A conformal image of the disc, of degree 7

The region is the image of |z| < 1 under f = z + z²/2 + 2z³/9 + z⁴/12 + z⁵/15 + z⁶/18 + z⁷/21. Bound the lowest eigenvalue λ of the continuum −∇² with a hard wall.

Bounds are rounded outwards (lower ones down, upper ones up). Gaps and percentages come from the printed bounds.

Here f′ = 1 + z + 2z²/3 + z³/3 + z⁴/3 + z⁵/3 + z⁶/3. As (1 − z)f′ = 1 − z²/3 − z³/3 − z⁷/3 has a positive real part, f is close-to-convex and so one-to-one (Kaplan). Pulled back to the disc, with z = r exp(iθ), the problem is −∇²ψ = λ|f′|²ψ. The area is π(1 + 1/2 + 4/27 + 1/36 + 1/45 + 1/54 + 1/63) ≤ 1.73254π, so with j = 2.4048255…, Faber–Krahn gives λ ≥ j²/1.73254 ≥ 3.337. The trial state 1 − r² gives λ ≤ 1/(1/6 + 1/24 + 1/135 + 1/1080 + 1/1890 + 1/3024 + 1/4536) ≤ 4.593. The torsion function solves −∇²w₁ = |f′|² term by term:

source | term of w₁ | ∫source×w₁/π
1 | (1 − r²)/4 | 155/864
r² | (1 − r⁴)/16 | 0.062481
4r⁴/9 | (1 − r⁶)/81 | 0.014262
r⁶/9 | (1 − r⁸)/576 | 0.002179
r⁸/9 | (1 − r¹⁰)/900 | 0.001472
r¹⁰/9 | (1 − r¹²)/1296 | 0.001062
r¹²/9 | (1 − r¹⁴)/1764 | 0.000803
2r × cos θ | (r − r³)/4 × cos θ | 29/480
4r³/3 × cos θ | (r − r⁵)/18 × cos θ | 0.020662
4r⁵/9 × cos θ | (r − r⁷)/108 × cos θ | 0.004205
2r⁷/9 × cos θ | (r − r⁹)/360 × cos θ | 0.001420
2r⁹/9 × cos θ | (r − r¹¹)/540 × cos θ | 0.001024
2r¹¹/9 × cos θ | (r − r¹³)/756 × cos θ | 0.000774
4r²/3 × cos 2θ | (r² − r⁴)/9 × cos 2θ | 91/9720
2r⁴/3 × cos 2θ | (r² − r⁶)/48 × cos 2θ | 0.002865
4r⁶/9 × cos 2θ | (r² − r⁸)/135 × cos 2θ | 0.001292
2r⁸/9 × cos 2θ | (r² − r¹⁰)/432 × cos 2θ | 0.000467
2r¹⁰/9 × cos 2θ | (r² − r¹²)/630 × cos 2θ | 0.000353
2r³/3 × cos 3θ | (r³ − r⁵)/24 × cos 3θ | 0.001461
2r⁵/3 × cos 3θ | (r³ − r⁷)/60 × cos 3θ | 0.000994
4r⁷/9 × cos 3θ | (r³ − r⁹)/162 × cos 3θ | 0.000480
2r⁹/9 × cos 3θ | (r³ − r¹¹)/504 × cos 3θ | 0.000182
2r⁴/3 × cos 4θ | (r⁴ − r⁶)/30 × cos 4θ | 0.000767
2r⁶/3 × cos 4θ | (r⁴ − r⁸)/72 × cos 4θ | 0.000555
4r⁸/9 × cos 4θ | (r⁴ − r¹⁰)/189 × cos 4θ | 0.000281
2r⁵/3 × cos 5θ | (r⁵ − r⁷)/36 × cos 5θ | 1/2592
2r⁷/3 × cos 5θ | (r⁵ − r⁹)/84 × cos 5θ | 0.000291
2r⁶/3 × cos 6θ | (r⁶ − r⁸)/42 × cos 6θ | 1/7056

The last column adds up to m₁ ≤ 0.37004. The disc with the same torsional rigidity πm₁ has a lower level (Kohler-Jobin), so λ ≥ j²/√(8m₁) ≥ 3.3612. Iterate −∇²wₙ₊₁ = |f′|²wₙ exactly, with mₙ = ∫|f′|²wₙ/π and m₀ = area/π. Then wₙ has the energy m₂ₙ₋₁/m₂ₙ, an upper bound, and the variance m₂ₙ₋₂/m₂ₙ − (m₂ₙ₋₁/m₂ₙ)². From below, Payne–Rayner's (∫ψ)² ≥ (4π/λ)∫ψ² gives λ²ⁿ⁺¹ ≥ 4/m₂ₙ, and Temple can use λ₂ ≥ 6.67, twice Faber–Krahn's bound (Krahn–Szegő).

n | m₂ₙ₋₁ | m₂ₙ | variance | Payne–Rayner | Temple | upper | Temple's gap/upper | time so far
1 | 0.37003632 | 0.10573643 | 4.14 | 3.3569 | 2.194 | 3.500 | 37% | 5 ms
2 | 0.031177288 | 0.0092397661 | 0.058 | 3.3672 | 3.356 | 3.3743 | 0.54% | 30 ms
3 | 0.0027408304 | 0.00081316383 | 0.00195 | 3.3683 | 3.36998 | 3.37058 | 0.018% | 0.1 s

The best mixtures of the first two, three and four iterates put λ in [3.3626, 3.3711], [3.370419, 3.370441] and [3.370439, 3.370440]. Against the last upper bound, Faber–Krahn is 0.99% too low, and Kohler-Jobin 0.27%.